Eleven neutrons in the 0j15/2 shell with a Gaussian force: bounds on the lowest I = 37/2 level

Eleven neutrons occupy one j = 15/2 orbit, a finite basis of 16 states. In MeV,
H = −2 n₀ − 1.28 n₂ − 0.71 n₄ − 0.44 n₆ − 0.31 n₈ − 0.22 n₁₀ − 0.17 n₁₂ − 0.14 n₁₄,
where n_J counts the pairs of angular momentum J = 0, 2, …, 14. The pair energies come, scaled and rounded, from an attraction ∝ exp(−r²/μ²) that acts only in even partial waves, with μ = 1 in units of the oscillator length. Bound E, the lowest of the five levels with total spin I = 37/2.

Bounds are rounded outwards (lower ones down, upper ones up), and the certificate's collected terms down. Gaps and percentages come from the printed numbers.

⟨H⟩ depends only on the mean n_J ≥ 0, so minimizing it under any conditions that every state obeys bounds E from below. There are 11·10/2 = 55 pairs, so E ≥ 55·(−2) = −110. Written as a sum over pairs, I² fixes X = 6 n₂ + 20 n₄ + 42 n₆ + 72 n₈ + 110 n₁₀ + 156 n₁₂ + 210 n₁₄ at I(I + 1) + 11·9·j(j + 1) = 1443/4 + 25245/4 = 6672. These sum rules give −50.91, at n₀ = 813/35 and n₁₄ ≈ 31.77.

The square of the rank-k multipole operator (k = 2, …, 15) can't be negative. Recoupled into pairs, it is G_k = 11 + 2 Σ R_k(J) n_J ≥ 0, with R_k(J) = −16{15/2 15/2 J; 15/2 15/2 k} (a 6j symbol). The five holes form pairs too. In a channel of w = 2J + 1 states, reordering the operators counts h_J = n_J + w(1 − 2·11/16) ≥ 0 of them, so n₀ ≥ 3/8, n₂ ≥ 15/8, n₄ ≥ 27/8, n₆ ≥ 39/8, n₈ ≥ 51/8, n₁₀ ≥ 63/8, n₁₂ ≥ 75/8 and n₁₄ ≥ 87/8. With v particles unpaired (the seniority), the quasi-spin Casimir gives n₀ = (11 − v)(7 − v)/32. Only v = 5 occurs here, so n₀ = 3/8.

Of these 23 inequalities the minimum violates 14. Each step imposes the violated one that raises the bound most. Only the closest runners-up are named, and bounds come from the unrounded minima.
1. G₁₅ ≈ 11 − 2 n₀ − 1.3725 n₂ − 0.5635 n₄ − 0.1342 n₆ − 0.0175 n₈ − 0.0011 n₁₀ − 3×10⁻⁵ n₁₂ − 2×10⁻⁷ n₁₄ is −35.5 there. Imposing G₁₅ ≥ 0 gives E ≥ −22.17, at n₀ ≈ 3.88, n₆ ≈ 24.19 and n₁₄ ≈ 26.93. In its place, G₃ (which was −53) would give −27.67, n₀ ≤ 3/8 would give −35.22 and G₇ (which was −46) would give −35.67.
2. Imposing n₀ ≤ 3/8 gives E ≥ −21.09, at n₀ = 3/8, n₂ ≈ 5.31, n₆ ≈ 22.12 and n₁₄ ≈ 27.19. In its place, G₁₃ (which was −15) would give −21.24, G₇ (which was −21) would give −21.72 and n₂ ≥ 15/8 would give −21.79.
3. G₄ = 11 + (529074 n₀ + 297882 n₂ − 57214 n₄ − 233478 n₆ − 82278 n₈ + 179010 n₁₀ + 85722 n₁₂ − 248430 n₁₄)/264537 is −27.3 there. Imposing G₄ ≥ 0 gives E ≥ −20.39, at n₀ = 3/8, n₂ ≈ 7.23, n₈ ≈ 18.17, n₁₀ ≈ 8.17 and n₁₄ ≈ 21.05. In its place, n₁₀ ≥ 63/8 would give −20.71.
4. Imposing n₄ ≥ 27/8 gives E ≥ −20.26, at n₀ = 3/8, n₂ ≈ 5.89, n₄ = 27/8, n₈ ≈ 14.25, n₁₀ ≈ 9.90 and n₁₄ ≈ 21.21. In its place, G₅ (which was −27) would give −20.34.
5. G₅ = 11 − (25194 n₀ + 9386 n₂ − 8758 n₄ − 7462 n₆ + 6738 n₈ + 4914 n₁₀ − 9438 n₁₂ + 11154 n₁₄)/12597 is −22.1 there. Imposing G₅ ≥ 0 gives E ≥ −20.23, at n₀ = 3/8, n₂ ≈ 5.60, n₄ = 27/8, n₆ ≈ 3.32, n₈ ≈ 12.37, n₁₂ ≈ 13.92 and n₁₄ ≈ 16.04. In its place, n₆ ≥ 39/8 would give −20.23.
6. G₃ = 11 − (881790 n₀ + 642694 n₂ + 194470 n₄ − 236642 n₆ − 400722 n₈ − 164970 n₁₀ + 294294 n₁₂ + 248430 n₁₄)/440895 is −4.7 there. Imposing G₃ ≥ 0 gives E ≥ −18.87, at n₀ = 3/8, n₂ ≈ 4.23, n₄ = 27/8, n₆ ≈ 1.98, n₈ ≈ 15.78, n₁₂ ≈ 14.52 and n₁₄ ≈ 14.74. In its place, n₁₀ ≥ 63/8 would give −20.20.
7. Imposing n₁₀ ≥ 63/8 gives E ≥ −18.84, at n₀ = 3/8, n₂ ≈ 3.85, n₄ = 27/8, n₆ ≈ 7.12, n₈ ≈ 6.34, n₁₀ = 63/8, n₁₂ ≈ 9.55 and n₁₄ ≈ 16.53. In its place, G₈ (which was −13) would give −18.85.
8. Imposing n₈ ≥ 51/8 gives E ≥ −18.84, at n₀ = 3/8, n₂ ≈ 3.85, n₄ = 27/8, n₆ ≈ 7.07, n₈ = 51/8, n₁₀ = 63/8, n₁₂ ≈ 9.57 and n₁₄ ≈ 16.50.
Now all 23 hold, and G₁₅ and G₄ are no longer tight. For a certificate, subtract the conditions with rounded multipliers, collect terms, and give all 55 pairs the lowest coefficient:
H ≥ H − 0.3751 (3/8 − n₀) − 0.04792 h₄ − 0.1505 G₅ − 0.2362 G₃ − 0.08962 h₁₀ − 0.07206 h₈ − 0.004656 (X − 6672)
≥ 27.9973 − 0.8515 n₀ − 0.8515 n₂ − 0.8515 n₄ − 0.8515 n₆ − 0.8515 n₈ − 0.8515 n₁₀ − 0.8515 n₁₂ − 0.8515 n₁₄
≥ 27.9973 − 55·0.8515 ≥ −18.84.
Leaving out one group at a time, the linear program falls to −20.30 without the odd-rank G_k, to −19.23 without seniority and to −18.94 without the hole pairs, and can spare the even-rank G_k.

Trial states in this sector bound E from above. One of greatest G₂, with n_J ≈ 0.38, 2.74, 4.11, 5.59, 7.27, 9.08, 11.26, 14.57, gives E ≤ −17.84. The best I = 37/2 vector in 23 determinants (20 ms), with n_J ≈ 0.38, 2.78, 4.05, 5.55, 7.30, 9.15, 11.22, 14.56, gives E ≤ −17.85. The best vector's excess of 0.99 MeV over −18.84 comes from the certificate's terms (multiplier times value in the unrounded state), led by 0.2362·1.75 for G₃ (42%), 0.1505·2.32 for G₅ (35%), 0.08962·1.28 for h₁₀ (12%), 0.07206·0.926 for h₈ (7%) and 0.04792·0.678 for h₄ (3%). The other 1% is rounding.

For O of the form a†a†a† (T1) or a†a†a (T2), the three-body terms of O†O + OO† ≥ 0 cancel, which leaves 40 matrix conditions on the n_J, of size ≤ 8. Step 8 violates 13, above all T2 at rank 9/2. That one implies −33 n₀ + 36 n₄ + 21 n₆ − 10 n₈ + 7 n₁₀ + 99 n₁₂ − 85 n₁₄ ≥ 0, where step 8 has −206, and this cut alone gives −18.71. With all 40, a minimum (uncertified) has n_J ≈ 0.38, 3.28, 3.82, 5.73, 7.11, 8.61, 11.11, 14.97.
conditions | E ≥ | gap | time
sum rules | −50.91 | 1777% | <1 ms
linear program | −18.84 | 53% | 2 ms
+ T1 | −18.84 | 53% | 30 ms
+ T2 | −18.27 | 23% | 60 ms
Gaps to the upper bound are shares of the 1.86 MeV spread of the pair energies. So −18.27 ≤ E ≤ −17.85 MeV, with the lower bound from the T2 row, whose own certificate isn't printed.

Nearby spins have these numbers of levels, two lower bounds and upper bound.
I | levels | linear program | + T1, T2 | E ≤
29/2 | 9 | −19.70 | −19.24 | −18.37
31/2 | 9 | −19.56 | −19.10 | −18.34
33/2 | 7 | −19.41 | −18.94 | −18.27
35/2 | 7 | −19.24 | −18.78 | −18.24
37/2 | 5 | −18.84 | −18.27 | −17.85
39/2 | 5 | −18.89 | −18.42 | −18.15
41/2 | 3 | −18.45 | −17.89 | −17.26
43/2 | 3 | −18.25 | −17.69 | −17.40
A further trial vector, of unrestricted spin, puts the ground state at or below −20.14. Run on all 27 possible spins, listed or not, the linear program leaves I ≤ 21/2 for it, the least bound among the rest being −20.08 at I = 23/2. Adding T1 and T2 leaves I = 3/2, 5/2, 7/2, 9/2 or 15/2, the least bound among the rest being −20.12 at I = 11/2.